A lower bound worked in full for the nitronium ion (NO₂⁺) with O1–N–O2 at 120°, (4e, 3o)

The model geometry is linear, with these bond lengths in Å: each N–O 1.11. From there the angle O1–N–O2 is set to 120°. H is the Coulomb Hamiltonian of 4 electrons in the 3 natural orbitals of a ¹A₁ CASSCF/cc-pVDZ solution, with 9 inner orbitals (5 a₁, 4 b₂) kept full.

Orbitals (C2v labels; main atomic weights):
1 (b₁): π(N–O); N 2p 51%, O 2p 47%
2 (a₂): nonbonding π; O 2p 99%
3 (b₁): π*(N–O); O 2p 49%, N 2p 48%

With E_pq = Σ_σ a†_pσ a_qσ, and leaving out the constant energy of the nuclei and inner orbitals, H = Σ h_pq E_pq + ½ Σ (pq|rs)(E_pq E_rs − δ_qr E_ps). The integrals below, rounded to whole millihartrees (mEh), define this finite model, whose lower bounds say nothing about the continuum. Those not related to them by permutation symmetry are zero.
h₁₁ = −2581, h₂₂ = −2273, h₃₃ = −1999, h₁₃ = −23
(11|11) = 553, (22|22) = 550, (33|33) = 577, (11|22) = 486, (11|33) = 549, (22|33) = 524
(12|12) = 148, (13|13) = 132, (23|23) = 175
(11|13) = 53, (12|23) = −152, (13|22) = −78, (13|33) = 13

Enclose its lowest singlet energy E by a trial state and a certificate short enough to check.

Energy bounds are rounded outwards (lower ones down, upper ones up), and floors on eigenvalues are rounded down. Gaps come from the printed energies.

The determinant Φ with occupations |220⟩ has E₀ = 2h₁₁ + 2h₂₂ + (11|11) + (22|22) + 4(11|22) − 2(12|12) = −6957. These orthogonal functions have its spin:
E₃₂²Φ/2, with coupling to Φ (23|23) = 175, lies −2h₂₂ + 2h₃₃ − (22|22) + (33|33) − 4(11|22) + 4(11|33) + 2(12|12) − 2(13|13) = 859 above it
E₃₁²Φ/2, with coupling to Φ (13|13) = 132, lies −2h₁₁ + 2h₃₃ − (11|11) + (33|33) − 4(11|22) + 4(22|33) + 2(12|12) − 2(23|23) = 1286 above it
On Φ and these, H − E₀ has the lower triangle [0; 175, 859; 132, 148, 1286]. The coefficients 1, −0.18, −0.08 give E ≤ −6957 − 43.7956/1.0388 ≤ −6999.15. Full CI, which is numerically exact, gives E ≤ −6999.162, so the correlation energy E₀ − E is 42.162 mEh.

On 4 electrons, H is a sum over pairs of K = (h + h′)/3 + v, where h and h′ act on the pair's two electrons and v is their repulsion. A singlet has on average 3 singlet and 3 triplet pairs. Each costs at least K's lowest eigenvalue for its spin (the D condition). The normalized pair 11 has 2×(−2581)/3 + 553 = −1167.7, and 12 has (−2581 − 2273)/3 + 486 ± 148. Here are K's blocks, as rounded lower triangles, each with a floor on its eigenvalues that was proved by exact elimination.
Singlet 11, 13, 22, 33: [−1167.7; 64.1, −845.7; 148.0, −215.0, −965.3; 132.0, 7.5, 175.0, −755.7] ≥ −1307.4
Singlet 12, 23: [−984.0; −237.7, −725.0] ≥ −1125.2
Triplet 12, 23: [−1280.0; −66.3, −1075.0] ≥ −1299.6
Triplet 13: at least −1109.7
So E ≥ −3×1307.4 − 3×1299.6 = −7821.0, a gap of 1949% of the correlation energy.

Holes give the Q condition. The full shell has the Fock elements F₁₁ = −2581 + 553 + 2×486 − 148 + 2×549 − 132 = −238, F₂₂ = −2273 + 550 + 2×486 − 148 + 2×524 − 175 = −26, F₃₃ = −1999 + 577 + 2×549 − 132 + 2×524 − 175 = 417 and F₁₃ = 39, and the energy tr(h + F) = −6700. Its 2 holes have −F for h and the same repulsion, and form one singlet pair.
Singlet 11, 13, 22, 33: [1029.00; 19.80, 502.00; 148.00, −214.96, 602.00; 132.00, −36.77, 175.00, −257.00] ≥ −299.17
Singlet 12, 23: [898.00; −269.00, 308.00] ≥ 203.76
So E ≥ −6700 − 299.17 = −6999.17, which is exact but for rounding, since any state of one pair is allowed.